Raising a lower bound with cutting planes, one fixed square at a time: 6 electrons in 6 orbitals of dicarbon monoxide

Dicarbon monoxide (C₂O, SMILES [C]=C=O, with its heavy atoms numbered from the left). It lies along z. Bond lengths in Å: C1–C2 1.32; C2–O 1.16. We keep 6 electrons in 6 localized ROHF/def2-SVP orbitals of the triplet, and freeze the other 14. Filled in the mean field: 1 = σ(C2–O), 2 = πx(C2–O). Half filled: 3 = px(C1) + px(C2) − px(O), 4 = py(C1) + py(C2) − py(O). Empty: 5 = πx*(C1–C2–O), 6 = σ*(C2–O).

Let a_p and b_p remove an up and a down electron from orbital p, and E_pq = a_p†a_q + b_p†b_q. Then H = Σ h_pq E_pq + ½ Σ (pq|rs) (E_pq E_rs − δ_qr E_ps) is defined by these rounded integrals, with h_pq = h_qp and (pq|rs) = (qp|rs) = (rs|pq). Any others are set to zero. That can drop small repulsion integrals. With that and the rounding, this H is only a model of the active space. Energies are in millihartree.
h11 = −4290, h22 = −3154, h33 = −2167, h44 = −2199, h55 = −2230, h66 = −2469, h16 = 243, h23 = 167, h25 = −52, h35 = 430
(11|11) = 927, (11|22) = 665, (11|33) = 356, (11|44) = 356, (11|55) = 486, (11|66) = 790, (22|22) = 620, (22|33) = 338, (22|44) = 324, (22|55) = 436, (22|66) = 610, (33|33) = 453, (33|44) = 417, (33|55) = 434, (33|66) = 364, (44|44) = 453, (44|55) = 407, (44|66) = 364, (55|55) = 492, (55|66) = 488, (66|66) = 735
(12|12) = 88, (13|13) = 8, (14|14) = 8, (15|15) = 22, (16|16) = 171, (23|23) = 67, (24|24) = 6, (25|25) = 90, (26|26) = 38, (34|34) = 18, (35|35) = 120, (36|36) = 11, (45|45) = 10, (46|46) = 11, (56|56) = 39
(11|16) = −101, (11|23) = −80, (11|25) = 22, (11|35) = −142, (22|16) = −93, (22|23) = −94, (22|25) = 60, (22|35) = −128, (33|16) = 14, (33|23) = 38, (33|25) = −18, (33|35) = 49, (44|16) = 14, (44|23) = 33, (44|25) = −18, (44|35) = 39, (55|16) = 28, (55|23) = 22, (55|25) = −40, (55|35) = −27, (66|16) = −70, (66|23) = −58, (66|25) = 9, (66|35) = −133
(12|13) = −16, (12|15) = −4, (12|26) = −13, (12|36) = 26, (12|56) = −48, (13|15) = −10, (13|26) = 16, (13|36) = −3, (13|56) = 2, (14|46) = −3, (15|26) = −26, (15|36) = −3, (15|56) = 15, (16|23) = 73, (16|25) = −94, (16|35) = 14, (23|25) = −67, (23|35) = 35, (24|34) = 3, (25|35) = 4, (26|36) = −3, (26|56) = −6, (34|45) = 5, (36|56) = −18

E₀ is the lowest energy of this finite-basis H for 6 electrons with total spin 1. ⟨H⟩ is linear in the moments γ_pq = ⟨E_pq⟩ and Γ(pq|rs) = ⟨E_pq E_rs⟩ − δ_qr γ_ps, the spin-free one- and two-electron reduced density matrices (RDMs). As H is real, we can take the state to be real, with γ_pq = γ_qp and Γ(pq|rs) = Γ(rs|pq) = Γ(qp|sr). Minimizing ⟨H⟩ over all values of the moments that meet a chosen set of necessary conditions is a semidefinite program, and gives a lower bound (the variational 2-RDM method, or bootstrap).

Our operators are the excitations E_pq, the triplet excitations M_pq = √6 b_p†a_q, the singlet pairs S_pq = b_q a_p + b_p a_q, the triplet pairs T_pq = √6 a_q a_p, the hole pairs S† and T†, and c_p = √2 a_p and c†. The square roots only clear fractions. Averaging a state over all directions of its spin leaves γ and Γ unchanged, so we always do so, for trial states too. Then γ and Γ determine the averages of our operators' products, through ⟨a_p†a_q⟩ = γ_pq/2, ⟨a_p†b_r†b_s a_q⟩ = [2Γ(pq|rs) + Γ(ps|rq)]/6 and ⟨a_p†a_r†a_s a_q⟩ = [Γ(pq|rs) − Γ(ps|rq)]/6, and the same with a and b exchanged.

The N-representability conditions that we impose are:
- Sum rules, two for the number of electrons and one for the total spin: Σ γ_pp = 6, Σ_r Γ(pq|rr) = 5γ_pq and Σ Γ(pq|qp) = −10.
- The square O†O has ⟨O†O⟩ ≥ 0 for every real combination O of the operators in a chosen basis, so that their moment matrix ⟨A†B⟩ is positive semidefinite. It has a block for each type of operator, and the constant 1 counts as type E. Complete blocks give the P (S, T), Q (S†, T†) and G (E, M) conditions.

For a cubic operator O, the three-body terms cancel in the anticommutator {O†, O} = O†O + OO†, which we take as its square. So ⟨{O†, O}⟩ ≥ 0 is one more condition on the same moments (Erdahl). Cubic operators in the basis get blocks of their own, with entries ⟨{A†, B}⟩. The blocks Ec and Ma hold the products E_pq c_r (spin 1/2) and M_pq a_r (spin 3/2), and if complete they give the T2 condition. Sc and Ta hold S_pq c_r (spin 1/2) and T_pq a_r (spin 3/2), and give T1. Not all are independent, as S_pq c_r + S_qr c_p + S_rp c_q = 0.

This H is small enough to diagonalize, so we do that first. To make a trial state, we take the main kets of the exact lowest state, and optimize and round their amplitudes. This trial state, which we don't normalize, gives an upper bound. In its kets, pq creates the singlet pair a_p†b_q† + a_q†b_p†, pp creates a_p†b_p†, and a lone p creates a_p†.
ψ = 500|11 22 3 4⟩ − 37|11 55 3 4⟩ − 33|11 33 2 4⟩ + 32|11 33 4 5⟩ + 27|11 35 2 4⟩ − 24|22 66 3 4⟩ + 12|16 33 2 4⟩ − 11|11 22 4 5⟩ + 10|16 25 3 4⟩ − 9|11 66 3 4⟩ − 8|12 56 3 4⟩ + 5|11 55 2 4⟩ + 5|12 33 4 6⟩ − 3|13 22 4 6⟩ + 3|16 22 4 5⟩ − 3|16 33 4 5⟩ + 3|16 55 3 4⟩ − 3|22 55 3 4⟩ + 3|55 66 3 4⟩ − 2|16 35 2 4⟩ − 2|33 66 4 5⟩
Its energy is U ≈ −12203.089, and its correlation energy, counted from its first ket, is 38. The orbitals hold 1.99, 1.96, 1.01, 1.00, 0.03 and 0.01 electrons. By the gap we mean U minus the lower bound, and by a gain or loss a rise or fall of the lower bound. We also use E₀ to judge our progress and decide when to stop.

We start with every linear and quadratic operator in the basis. The bound is then −12210.80.

Instead of enlarging the basis, we now add cutting planes: single conditions ⟨{O†, O}⟩ ≥ 0, in which O has up to 5 terms with fixed coefficients. The most violated cut on a few operators is the lowest eigenvector of their moment matrix at the minimizer. We also try 1 − θ times that matrix plus θ times the trial state's, which favours an O that nearly annihilates ψ. The eigenvectors are scaled and rounded to integers.

If the square averages to −v at the minimizer and to s in ψ, then moving the minimizer a fraction v/(v + s) of the way to ψ satisfies the cut. So its gain has the ceiling gap × v/(v + s). At each step we search the cubic operators for small sets that give a violated cut, and shortlist up to ten by cheap estimates that use ψ. We make their cuts for θ = 0, 0.5, 0.8 and 0.95, and discard any that the minimizer satisfies. We try the rest by solving again, and keep the best. Those that we show or work through are picked afterwards: the winner, and a random sample that favours cuts from the same set. Choices are made before rounding, and ties or very near ties are broken arbitrarily. Gains, losses and computed bounds follow from the rounded gaps, so a very small gain or loss shows as zero. Moments, matrix entries, weights and other diagnostics are each rounded from unrounded values, so they can disagree in the last digits, or show as zero when small. Numbers are computed in floating point unless they are called proved. Proved bounds are rounded outwards, and the windows between them come from the printed numbers, as do percentages. By the minimizer we mean the optimal moments, taken near their analytic centre if they aren't unique.

Steps 1 to 4, showing only what we keep:
step | gap | θ | O | ⟨{O†, O}⟩ | in ψ | ceiling | gain
1 | 7.71 | 0.5 | 9 M52a5 − 7 M53a5 + 4 M32a5 + M23a5 | −7.8 | 1.6 | 6.4 | 1.31
2 | 6.40 | 0.8 | 6 M51a6 + M61a5 | −0.54 | 0.053 | 5.8 | 0.55
3 | 5.85 | 0.95 | 9 M61a6 + 2 M52a6 − M31a5 | −0.73 | 0.064 | 5.4 | 0.60
4 | 5.25 | 0.5 | 2 S24c6 + 2 S45c1 − S14c5 − S46c2 | −0.24 | 0.12 | 3.5 | 0.18

Step 5. The gap is 5.07. We try 17 cuts, and show 7.
The minimizer has Γ(11|44) = 1.980 (1.989 in ψ) and Γ(46|64) = −0.013 (−0.006 in ψ; coefficient 11 in ⟨H⟩, counting every term with this moment). For A = S46c1 and B = S16c4,
⟨{A†, A}⟩ = 4 − 2γ11 − 2γ44 − 2γ66 + Γ(11|44) + Γ(11|66) + 2Γ(44|66) + 2Γ(46|64) = −0.006
⟨{A†, B}⟩ = −2 + γ11 + γ44 + γ66 − Γ(11|66) + Γ(14|41) − Γ(16|61) − Γ(44|66) − Γ(46|64) = −0.010, ⟨{B†, B}⟩ = 4 − 2γ11 − 2γ44 − 2γ66 + Γ(11|44) + 2Γ(11|66) + 2Γ(16|61) + Γ(44|66) = 0.023
In ψ, these entries are 0.0062; −0.01044, 0.0223.
θ | O | ⟨{O†, O}⟩ | in ψ | ceiling | gain
0 | 3A + B | −0.091 | 0.015 | 4.4 | 0.08
0.5 | 2A + B | −0.041 | 0.0053 | 4.5 | 0.08
0 | E41c6 − E46c1 | −0.038 | 0.0053 | 4.4 | 0.07
0.8 | 15 M22a3 + 13 M22a5 − 13 M53a5 + 2 M23a5 − M52a3 | −9.3 | 7.8 | 2.76 | 0.16
0 | 2 S14c6 + S16c4 | −0.041 | 0.0053 | 4.5 | 0.08
0.8 | S14c6 − S46c1 | −0.041 | 0.0053 | 4.5 | 0.08
0.5 | 15 S33c5 + 11 S23c5 − 8 S35c2 + 2 S22c3 − S55c3 | −13 | 1.2 | 4.6 | 0.13
We keep the square of 15 M22a3 + 13 M22a5 − 13 M53a5 + 2 M23a5 − M52a3.

The dual solution is a certificate: it writes ⟨H⟩ as the bound plus nonnegative terms, such as weighted squares. A term's slack is its value in ψ, so the slacks add up to the gap and show where the bound, or ψ, falls short. In a tight certificate, an operator's square can therefore have a large weight only if the operator nearly annihilates ψ. A certificate's split into squares isn't unique, so squares that we quote in different places can come from different splits.

Step 6. The gap is 4.91. We try 16 cuts, and show 4.
Terms with most slack, taking at most one from each block: the square of E11 + 0.92 E66 − 0.52 E16 − 2.83 + … with weight 190 has 0.8; the square of T16† − 0.24 T25† + 0.08 T23† + … with weight 225 has 0.5; the square of M52a5 − 0.78 M53a5 + 0.44 M32a5 + 0.11 M23a5 with weight 21 has 0.41.
The minimizer has Γ(11|44) = 1.976 (1.989 in ψ) and Γ(46|64) = −0.013 (−0.006 in ψ; coefficient 11 in ⟨H⟩). For A = S14c6 and B = S16c4,
⟨{A†, A}⟩ = 4 − 2γ11 − 2γ44 − 2γ66 + 2Γ(11|44) + Γ(11|66) + 2Γ(14|41) + Γ(44|66) = −0.003
⟨{A†, B}⟩ = −2 + γ11 + γ44 + γ66 − Γ(11|44) − Γ(11|66) − Γ(14|41) − Γ(16|61) + Γ(46|64) = −0.0126, ⟨{B†, B}⟩ = 4 − 2γ11 − 2γ44 − 2γ66 + Γ(11|44) + 2Γ(11|66) + 2Γ(16|61) + Γ(44|66) = 0.022
In ψ, these entries are 0.00764; −0.0119, 0.0223.
θ | O | ⟨{O†, O}⟩ | in ψ | ceiling | gain
0 | 2A + B | −0.040 | 0.0053 | 4.3 | 0.06
0.8 | E41c6 − E46c1 | −0.037 | 0.0053 | 4.3 | 0.06
0.5 | 2 S46c1 + S16c4 | −0.040 | 0.0053 | 4.3 | 0.06
0.5 | 10 S23c5 − 9 S35c2 + 4 S33c2 + S22c3 − S55c3 | −6.2 | 1.0 | 4.2 | 0.21
We keep the square of 10 S23c5 − 9 S35c2 + 4 S33c2 + S22c3 − S55c3. To see why S35c2 and S22c3 go together, note that S35c2|11 35 2 4⟩ = S22c3|11 22 3 4⟩. These kets have amplitudes 27 and 500 in ψ, so they cancel in S35c2 − 0.054 S22c3. Its square averages to 0.016 in ψ, against 0.029 for S35c2 alone.

Step 7. The gap is 4.70. We try 19 cuts, and show 8.
Slack in each block or other part of the certificate, leaving out any that rounds to zero: E 2.12, M 0.42, S 0.31, S† 0.29, T† 0.47, cuts 1.09.
The minimizer has Γ(22|44) = 1.934 (1.964 in ψ). For A = S44c2 and B = S22c5,
⟨{A†, A}⟩ = 8 − 4γ22 − 8γ44 + 4Γ(22|44) + 4Γ(44|44) = −0.018
⟨{A†, B}⟩ = −4Γ(24|54) = 0.018, ⟨{B†, B}⟩ = 8 − 8γ22 − 4γ55 + 4Γ(22|22) + 4Γ(22|55) = 0.03
In ψ, these entries are 0; 0, 0.021.
θ | O | ⟨{O†, O}⟩ | in ψ | ceiling | gain
0 | 2A − B | −0.11 | 0.021 | 3.9 | 0.01
0.5 | 3A − B | −0.24 | 0.021 | 4.3 | 0.02
0.8 | 5A − B | −0.60 | 0.021 | 4.5 | 0.02
0.95 | A | −0.018 | 0 | 4.7 | 0.02
0 | 11 E34c2 + E24c5 + E25c4 − E35c4 + E44c4 | −3.4 | 1.1 | 3.6 | 0.09
0 | E41c6 − E46c1 | −0.043 | 0.0053 | 4.2 | 0.09
0.5 | 12 M52a5 + 10 M11a2 + 6 M32a5 − 6 M53a5 + M23a5 | −2.2 | 2.1 | 2.40 | 0.18
0.5 | 2 M11a2 − M62a6 | −0.022 | 0.0034 | 4.1 | 0.13
We keep the square of 12 M52a5 + 10 M11a2 + 6 M32a5 − 6 M53a5 + M23a5. Since M32a5 takes an electron from the nearly empty πx*(C1–C2–O), and its adjoint puts an electron into the nearly full πx(C2–O), both nearly annihilate ψ, and its square averages to only 0.035 there.

Step 8. The gap is 4.52. We try 18 cuts, and show 6.
The minimizer has γ44 = 0.992 (1.000 in ψ) and Γ(46|64) = −0.014 (−0.006 in ψ; coefficient 11 in ⟨H⟩). For A = E41c6 and B = E46c1,
⟨{A†, A}⟩ = 2γ44 + Γ(11|66) + 2Γ(14|41) − Γ(44|66) = −0.004
⟨{A†, B}⟩ = −γ44 − Γ(14|41) + Γ(16|61) − Γ(46|64) = 0.016, ⟨{B†, B}⟩ = 2γ44 − Γ(11|44) + Γ(11|66) + 2Γ(46|64) = −0.007
In ψ, these entries are 0.0076; 0.00424, 0.0062.
θ | O | ⟨{O†, O}⟩ | in ψ | ceiling | gain
0 | A − B | −0.043 | 0.0053 | 4.0 | 0.09
0 | 13 E34c2 − 2 E35c4 + E24c5 + E25c4 + E44c4 | −4.3 | 2.7 | 2.78 | 0.03
0 | S13c6 − S36c1 | −0.029 | 0.0063 | 3.7 | 0.04
0 | 7 S34c5 + S24c3 | −0.87 | 0.70 | 2.50 | 0.02
0.5 | 2 S34c5 − S33c4 | −0.10 | 0.051 | 3.0 | 0.03
0.8 | S34c2 − S45c2 | −0.050 | 0.033 | 2.72 | 0.01
We keep the square of E41c6 − E46c1. Since E46c1 takes an electron from the nearly empty σ*(C2–O), and its adjoint puts an electron into the nearly full σ(C2–O), both nearly annihilate ψ, and its square averages to only 0.0062 there.

Step 9. The gap is 4.43. We try 20 cuts, and show 4.
The minimizer has Γ(33|44) = 0.999 (1.009 in ψ) and Γ(34|45) = −0.005 (−0.018 in ψ; coefficient 10 in ⟨H⟩). For A = S34c5 and B = S33c4,
⟨{A†, A}⟩ = 4 − 2γ33 − 2γ44 − 2γ55 + 2Γ(33|44) + Γ(33|55) + 2Γ(34|43) + Γ(44|55) = 0.000
⟨{A†, B}⟩ = 2γ35 − 2Γ(33|35) + 2Γ(34|45) = 0.037, ⟨{B†, B}⟩ = 8 − 8γ33 − 4γ44 + 4Γ(33|33) + 4Γ(33|44) = 0.05
In ψ, these entries are 0.0104; 0.0084, 0.043.
θ | O | ⟨{O†, O}⟩ | in ψ | ceiling | gain
0 | 2A − B | −0.10 | 0.051 | 2.93 | 0.05
0.8 | 3A − B | −0.17 | 0.086 | 2.94 | 0.05
0.8 | 13 E34c2 + E24c5 + E25c4 − E35c4 + E44c4 | −4.3 | 1.1 | 3.5 | 0.08
0.95 | 13 S34c5 + S24c3 | −2.4 | 1.3 | 2.87 | 0.05
We keep the square of 13 E34c2 + E24c5 + E25c4 − E35c4 + E44c4.

Step 10. The gap is 4.35. We try 17 cuts, and show 6.
The minimizer has Γ(13|31) = −1.010 (−1.003 in ψ; coefficient 8 in ⟨H⟩) and γ66 = 0.0139 (0.0116 in ψ). For A = S36c1 and B = S16c3,
⟨{A†, A}⟩ = 4 − 2γ11 − 2γ33 − 2γ66 + Γ(11|33) + Γ(11|66) + 2Γ(33|66) + 2Γ(36|63) = −0.0027
⟨{A†, B}⟩ = −2 + γ11 + γ33 + γ66 − Γ(11|66) + Γ(13|31) − Γ(16|61) − Γ(33|66) − Γ(36|63) = −0.0105, ⟨{B†, B}⟩ = 4 − 2γ11 − 2γ33 − 2γ66 + Γ(11|33) + 2Γ(11|66) + 2Γ(16|61) + Γ(33|66) = 0.021
In ψ, these entries are 0.0067; −0.0107, 0.0223.
θ | O | ⟨{O†, O}⟩ | in ψ | ceiling | gain
0 | 2A + B | −0.032 | 0.0063 | 3.6 | 0.05
0.95 | 2 S13c6 + S16c3 | −0.032 | 0.0063 | 3.6 | 0.05
0.8 | S13c6 − S36c1 | −0.032 | 0.0063 | 3.6 | 0.05
0 | 10 S23c5 + 5 S33c5 − 5 S35c2 + S22c3 − S55c3 | −2.6 | 1.2 | 3.0 | 0.10
0.5 | 11 S34c2 − 11 S45c2 + 7 S24c5 + S22c4 | −6.8 | 2.4 | 3.2 | 0.03
0.95 | 4 S26c1 − S36c1 | −0.048 | 0.012 | 3.5 | 0.01
We keep the square of 10 S23c5 + 5 S33c5 − 5 S35c2 + S22c3 − S55c3.

Step 11. The gap is 4.25. We try 18 cuts, and show 5.
The minimizer has Γ(11|55) = 0.057 (0.046 in ψ) and Γ(12|21) = −1.944 (−1.952 in ψ; coefficient 88 in ⟨H⟩). For A = M11a2 and B = M51a6,
⟨{A†, A}⟩ = 3γ11 − 3Γ(11|11) − Γ(11|22) − 2Γ(12|21) = 0.0048
⟨{A†, B}⟩ = −Γ(12|65) − 2Γ(15|62) = −0.0075, ⟨{B†, B}⟩ = 3γ55 − 2Γ(11|55) + Γ(11|66) − Γ(15|51) − Γ(16|61) − 2Γ(55|66) − Γ(56|65) = 0.0023
In ψ, these entries are 0.010; −0.0031, 0.0025.
θ | O | ⟨{O†, O}⟩ | in ψ | ceiling | gain
0 | A + B | −0.0079 | 0.0063 | 2.36 | 0.06
0.5 | 2B + A | −0.016 | 0.0076 | 2.88 | 0.07
0.5 | 2 S13c6 + S16c3 | −0.025 | 0.0063 | 3.4 | 0.04
0.8 | 13 S55c2 + 5 S16c5 + 3 S33c2 + S55c3 | −2.8 | 1.7 | 2.64 | 0.08
0.95 | 40 S44c3 + 3 S23c5 − 2 S33c2 − S55c2 | −1.4 | 0.15 | 3.8 | 0.00
We keep the square of 13 S55c2 + 5 S16c5 + 3 S33c2 + S55c3.

Step 12. The gap is 4.17. We try 14 cuts, and show 6.
The minimizer has γ66 = 0.0140 (0.0116 in ψ). For A = S66c1 and B = S22c1,
⟨{A†, A}⟩ = 8 − 4γ11 − 8γ66 + 4Γ(11|66) + 4Γ(66|66) = 0.0024
⟨{A†, B}⟩ = 4Γ(26|26) = −0.212, ⟨{B†, B}⟩ = 8 − 4γ11 − 8γ22 + 4Γ(11|22) + 4Γ(22|22) = 7.74
In ψ, these entries are 0.0028; −0.1401, 7.775.
θ | O | ⟨{O†, O}⟩ | in ψ | ceiling | gain
0 | 31A + B | −3.1 | 1.8 | 2.64 | 0.07
0.5 | 38A + B | −4.9 | 1.2 | 3.3 | 0.09
0.8 | 40A + B | −5.4 | 1.0 | 3.5 | 0.09
0.95 | 2 M51a6 + M11a2 | −0.015 | 0.0076 | 2.77 | 0.04
0 | 4 M11a6 + M21a5 | −0.063 | 0.015 | 3.4 | 0.09
0.5 | 40 M11a6 + 11 M21a5 − M31a3 | −7.9 | 2.7 | 3.1 | 0.11
We keep the square of 40 M11a6 + 11 M21a5 − M31a3.

Step 13. The gap is 4.06. We try 10 cuts, and show 7.
The minimizer has γ66 = 0.0141 (0.0116 in ψ) and Γ(26|26) = −0.058 (−0.035 in ψ; coefficient 38 in ⟨H⟩). For A = S66c1 and B = S22c1,
⟨{A†, A}⟩ = 8 − 4γ11 − 8γ66 + 4Γ(11|66) + 4Γ(66|66) = 0.0038
⟨{A†, B}⟩ = 4Γ(26|26) = −0.232, ⟨{B†, B}⟩ = 8 − 4γ11 − 8γ22 + 4Γ(11|22) + 4Γ(22|22) = 7.75
In ψ, these entries are 0.0028; −0.1401, 7.775.
θ | O | ⟨{O†, O}⟩ | in ψ | ceiling | gain
0 | 29A + B | −2.5 | 2.0 | 2.26 | 0.06
0.5 | 37A + B | −4.2 | 1.2 | 3.2 | 0.08
0.8 | 40A + B | −4.7 | 1.0 | 3.3 | 0.08
0.95 | S13c6 − S36c1 | −0.024 | 0.0063 | 3.2 | 0.02
0.5 | 2 S36c1 + S16c3 | −0.024 | 0.0063 | 3.2 | 0.02
0.95 | 4 S26c1 − S36c1 | −0.072 | 0.012 | 3.5 | 0.04
0 | 2 S34c5 − S33c4 − S34c2 | −0.10 | 0.025 | 3.2 | 0.05
We keep the square of 37 S66c1 + S22c1. Note that S66c1|11 66 3 4⟩ = S22c1|11 22 3 4⟩. These kets have amplitudes −9 and 500 in ψ, so they cancel in S66c1 + 0.018 S22c1. Its square averages to 0.00027 in ψ, against 0.0028 for S66c1 alone.

Step 14. The gap is 3.98. We try 19 cuts, and show 6.
The minimizer has Γ(55|55) = 0.017 (0.011 in ψ) and Γ(35|53) = 0.001 (−0.005 in ψ; coefficient 120 in ⟨H⟩). For A = M52a5, B = M53a5, C = M23a5 and D = M33a5,
⟨{A†, A}⟩ = 3γ55 − Γ(22|55) − 2Γ(25|52) − 3Γ(55|55) = 0.0360
⟨{A†, B}⟩ = −Γ(23|55) − 2Γ(25|53) = 0.01806, ⟨{B†, B}⟩ = 3γ55 − Γ(33|55) − 2Γ(35|53) − 3Γ(55|55) = 0.0105
⟨{A†, C}⟩ = −3Γ(23|25) = −0.213, ⟨{B†, C}⟩ = 3γ25 − Γ(23|35) − 2Γ(25|33) − 3Γ(25|55) = 0.024, ⟨{C†, C}⟩ = 3γ22 − 2Γ(22|33) − 2Γ(22|55) − Γ(23|32) − Γ(25|52) + Γ(33|55) − Γ(35|53) = 2.94
⟨{A†, D}⟩ = −2Γ(23|35) − Γ(25|33) = 0.216, ⟨{B†, D}⟩ = 3γ35 − 3Γ(33|35) − 3Γ(35|55) = 0.081, ⟨{C†, D}⟩ = 3γ23 − 3Γ(23|33) − 2Γ(23|55) − Γ(25|53) = 0.00, ⟨{D†, D}⟩ = 3γ33 − 3Γ(33|33) − Γ(33|55) − 2Γ(35|53) = 2.91
In ψ, these entries are 0.0340; 0.0158, 0.025; −0.192, −0.001, 2.95; 0.169, 0.08, 0.00, 2.95.
θ | O | ⟨{O†, O}⟩ | in ψ | ceiling | gain
0 | 21A − 19B + 2C − D | −5.8 | 6.1 | 1.94 | 0.07
0.5 | 24A − 18B + 2C − D | −6.4 | 5.2 | 2.20 | 0.08
0.8 | 26A − 17B + 2C − D | −6.2 | 5.0 | 2.20 | 0.07
0.95 | 27A − 17B + 2C − D | −6.2 | 5.2 | 2.16 | 0.06
0 | 20 S34c5 − 9 S33c4 + S22c4 | −7.2 | 3.6 | 2.65 | 0.03
0.95 | 4 S26c1 − S36c1 | −0.11 | 0.012 | 3.6 | 0.06
We keep the square of 24 M52a5 − 18 M53a5 + 2 M23a5 − M33a5.

Step 15. The gap is 3.90. We try 20 cuts, and show 6.
The minimizer has Γ(11|23) = 0.18 (0.13 in ψ; coefficient −160 in ⟨H⟩). For A = S26c1 and B = S36c1,
⟨{A†, A}⟩ = 4 − 2γ11 − 2γ22 − 2γ66 + Γ(11|22) + Γ(11|66) + 2Γ(22|66) + 2Γ(26|62) = −0.0057
⟨{A†, B}⟩ = −2γ23 + Γ(11|23) + 2Γ(23|66) + 2Γ(26|63) = 0.00325, ⟨{B†, B}⟩ = 4 − 2γ11 − 2γ33 − 2γ66 + Γ(11|33) + Γ(11|66) + 2Γ(33|66) + 2Γ(36|63) = −0.0015
In ψ, these entries are 0.00085; 0.001, 0.0067.
θ | O | ⟨{O†, O}⟩ | in ψ | ceiling | gain
0 | 2A − B | −0.037 | 0.0061 | 3.3 | 0.07
0.8 | 3A − B | −0.072 | 0.0084 | 3.5 | 0.09
0.95 | 4A − B | −0.12 | 0.012 | 3.5 | 0.09
0.8 | 2 S36c1 + S16c3 | −0.027 | 0.0063 | 3.2 | 0.03
0.8 | 21 S34c5 + 13 S24c5 − 5 S45c2 − 4 S33c4 + S22c4 | −12 | 1.5 | 3.5 | 0.06
0.95 | S24c5 + S34c5 | −0.018 | 0.0089 | 2.61 | 0.03
We keep the square of 4 S26c1 − S36c1.

Steps 16 to 18, showing only what we keep:
step | gap | θ | O | ⟨{O†, O}⟩ | in ψ | ceiling | gain
16 | 3.81 | 0.5 | 16 S34c5 + 10 S24c5 − 8 S45c2 − 5 S33c4 + S22c4 | −9.1 | 1.8 | 3.2 | 0.07
17 | 3.74 | 0.5 | 5 M11a2 − 3 M62a6 | −0.066 | 0.012 | 3.2 | 0.06
18 | 3.68 | 0 | 2 E26c1 − 2 E31c6 + 2 E36c1 + E56c1 | −0.13 | 0.038 | 2.85 | 0.05

With 18 cuts, the bound is −12206.72 and the gap is 3.63. We stop here to keep the program small. These are the cuts' weights in the final certificate, and what each is now worth:
step | gain when added | weight now | loss if removed now
1 | 1.31 | 0 | 0.00
2 | 0.55 | 1.3 | 0.26
3 | 0.60 | 1.2 | 0.53
4 | 0.18 | 2.1 | 0.23
5 | 0.16 | 0.023 | 0.04
6 | 0.21 | 0.068 | 0.17
7 | 0.18 | 0 | 0.00
8 | 0.09 | 4.4 | 0.13
9 | 0.08 | 0.077 | 0.29
10 | 0.10 | 0.079 | 0.10
11 | 0.08 | 0.11 | 0.16
12 | 0.11 | 0.027 | 0.05
13 | 0.08 | 0.051 | 0.19
14 | 0.08 | 0.037 | 0.12
15 | 0.09 | 2.3 | 0.16
16 | 0.07 | 0.010 | 0.08
17 | 0.06 | 1.6 | 0.06
18 | 0.05 | 0.63 | 0.05
Putting the cuts' terms into the basis instead (50 more operators), so that the solver can choose the coefficients, leaves a gap of 2.798.

For comparison, we can always take the most violated cut that we find, with θ = 0. To offset the factors √6, we divide the violations in blocks Ma and Ta by 1.5 before comparing them. That gives these cuts and gaps: 10 S33c5 + S22c3 → 7.54; S24c5 − S45c2 → 6.88; 10 S55c2 + 8 S33c2 − 5 S22c5 − 5 S35c2 + S22c3 → 6.55; S14c6 − S46c1 → 6.06; 13 S23c5 + 10 S33c5 − 7 S35c2 + 2 S22c3 − S55c3 → 5.77; 20 S34c5 + 2 S24c3 + S22c4 → 5.46; 15 S24c5 − 10 S45c2 + S22c4 − S55c4 → 5.39; 12 S24c5 + 11 S34c5 − 8 S45c2 + S22c4 → 5.35; S13c6 − S36c1 → 5.11; 8 E45c2 − 5 E42c5 − 5 E43c2 + E42c2 − E45c5 → 5.08. After as many cuts, the search above had 4.25.

Completing every cubic block would leave a gap of 0.492.

The sum-of-squares certificate for the conditions that we chose, rounded to rational numbers and verified in exact arithmetic, proves E₀ ≥ −12206.73.

With the trial state, we have proved −12206.73 ≤ E₀ ≤ −12203.08, a window of 3.65, or 10% of ψ's correlation energy. Our earlier diagonalization gave E₀ ≈ −12203.23, so the lower bound is off by 3.50 and the upper by 0.15.